Temple and Schur bounds for Cu₆ as a ring of 6

All 6 sites are Cu²⁺ (s = 1/2). H = Σ J Sᵢ·Sⱼ over 6 bonds (model values, cm⁻¹):
J = 50 on 5–6
J = 40 on 1–2, 1–6, 2–3, 3–4, 4–5
Bound E(S), the lowest energy of total spin S, and find the ground state's spin.

Bounds are rounded outwards (lower ones down, upper ones up), and the squared elements w and the terms of Schur's sum are rounded up. Errors and differences come from the printed numbers.

With S(…) summing spins, H is H₀ = 40 S(1,5)·S₆ + 40 S(2,4)·S₃ plus V = 40 S₁·S₂ + 40 S₄·S₅ + 10 S₅·S₆. If S(1,5), S(1,5,6), S(2,4) and S(2,3,4) have spins a, b, c and d, H₀ has Kambe's levels ε = −20 a(a+1) + 20 b(b+1) − 20 c(c+1) + 20 d(d+1) − 30. Piece by piece,
  10 S₅·S(4,6) ≥ −10×(1/2)×(1 + 1) = −10
  40 S₁·S₂ ≥ −40×(1/2)×(1/2 + 1) = −30
  30 S₄·S₅ ≥ −30×(1/2)×(1/2 + 1) = −22.5
Pairs in several pieces get their full J: 30 + 10 = 40 on 4–5. So V ≥ −10 − 30 − 22.5 = −62.5.

By Weyl, a sector's nth level is at least its nth ε − 62.5; ρ is this bound for n = 2. Its first Kambe state has ⟨H⟩ = η ≥ E, where each bond of V adds J × projection factors × the dot product of the groups it joins. V's squared elements w to other states follow from 6j symbols, and only nonzero ones are listed. Temple gives E ≥ η − Σw/(ρ − η) if η < ρ. The Schur complement gives E ≥ L if L < ρ and Σ w/(ε − 62.5 − L) ≤ η − L.

S = 0, 5 multiplets: (a, b, c, d) = (1, 1/2, 1, 1/2) at ε = −80, (0, 1/2, 1, 1/2) at −40, (1, 1/2, 0, 1/2) at −40, (0, 1/2, 0, 1/2) at 0, …
  η = −80 + 40×(2/3)×(2/3)×(−3/4) + 40×(2/3)×(2/3)×(−3/4) + 10×(1/2)×(−1) = −335/3, between −111.667 and −111.666, and ρ = −102.5.
  To (0, 1/2, 1, 1/2) at −40: w = (2×40 − 2×40 + 3×10)²×1/48 = 18.75
  To (0, 1/2, 0, 1/2) at 0: w = (40 + 40)²×1/16 = 400
  To (1, 3/2, 1, 3/2) at 40: w = (40 + 40)²×1/72 < 88.89
  Temple: E ≥ −111.667 − 507.64/9.166 ≥ −167.05, worse than Weyl's −142.5.
  Schur: L = −120.52 works, as 18.75/18.02 + 400/58.02 + 88.89/98.02 ≤ 1.041 + 6.895 + 0.907 = 8.843 ≤ 8.853.

S = 1, 9 multiplets: (a, b, c, d) = (1, 1/2, 1, 1/2) at ε = −80, (0, 1/2, 1, 1/2) at −40, (1, 1/2, 0, 1/2) at −40, (1, 1/2, 1, 3/2) at −20, …
  η = −80 + 40×(2/3)×(2/3)×(1/4) + 40×(2/3)×(2/3)×(1/4) + 10×(1/2)×(−1) = −685/9, between −76.112 and −76.111, and ρ = −102.5.
  To (0, 1/2, 1, 1/2) at −40: w = (2×40 − 2×40 − 9×10)²×1/432 = 18.75
  To (1, 1/2, 1, 3/2) at −20: w = (40 + 40)²×2/81 < 158.1
  To (1, 3/2, 1, 1/2) at −20: w = (40 + 40)²×2/81 < 158.1
  To (0, 1/2, 0, 1/2) at 0: w = (40 + 40)²×1/144 < 44.45
  To (1, 3/2, 1, 3/2) at 40: w = (40 + 40)²×5/648 < 49.39
  Temple fails, as η ≥ ρ.
  Schur: L = −104.11 works, as 18.75/1.61 + 158.1/21.61 + 158.1/21.61 + 44.45/41.61 + 49.39/81.61 ≤ 11.646 + 7.317 + 7.317 + 1.069 + 0.606 = 27.955 ≤ 27.998.

S = 2, 5 multiplets: (a, b, c, d) = (1, 1/2, 1, 3/2) at ε = −20, (1, 3/2, 1, 1/2) at −20, (0, 1/2, 1, 3/2) at 20, (1, 3/2, 0, 1/2) at 20, …
  η = −20 + 40×(2/3)×(1/3)×(3/4) + 40×(1/3)×(2/3)×(3/4) + 10×(1/2)×(−1) = −35/3, between −11.667 and −11.666. The lowest ε is degenerate, so Weyl's E ≥ −82.5 stands.

Diagonalization certifies −117.088 ≤ E(0) ≤ −117.087. Errors from that upper end, relative to η − E ≈ −111.666 + 117.087 = 5.421, with Schur and Ritz keeping the lowest Kambe states exactly:
  Weyl: ≥ −142.5 (469%)
  Temple: ≥ −167.05 (922%)
  1 state: ≥ −120.52 (63%), ≤ −111.666 (100%)
  3 states: ≥ −119.89 (52%), ≤ −111.95 (95%)
  4 states: ≥ −117.67 (11%), ≤ −115.43 (31%)
Second-order perturbation theory, −111.666 − 18.75/40 − 400/80 − 88.89/120 ≈ −117.88, is too low by 15% of η − E.

For other spins Weyl gives E(3) ≥ −22.5 from (1, 3/2, 1, 3/2). So S = 0 is lowest, by between −104.11 + 117.087 = 12.977 and −76.111 + 117.088 = 40.977 cm⁻¹.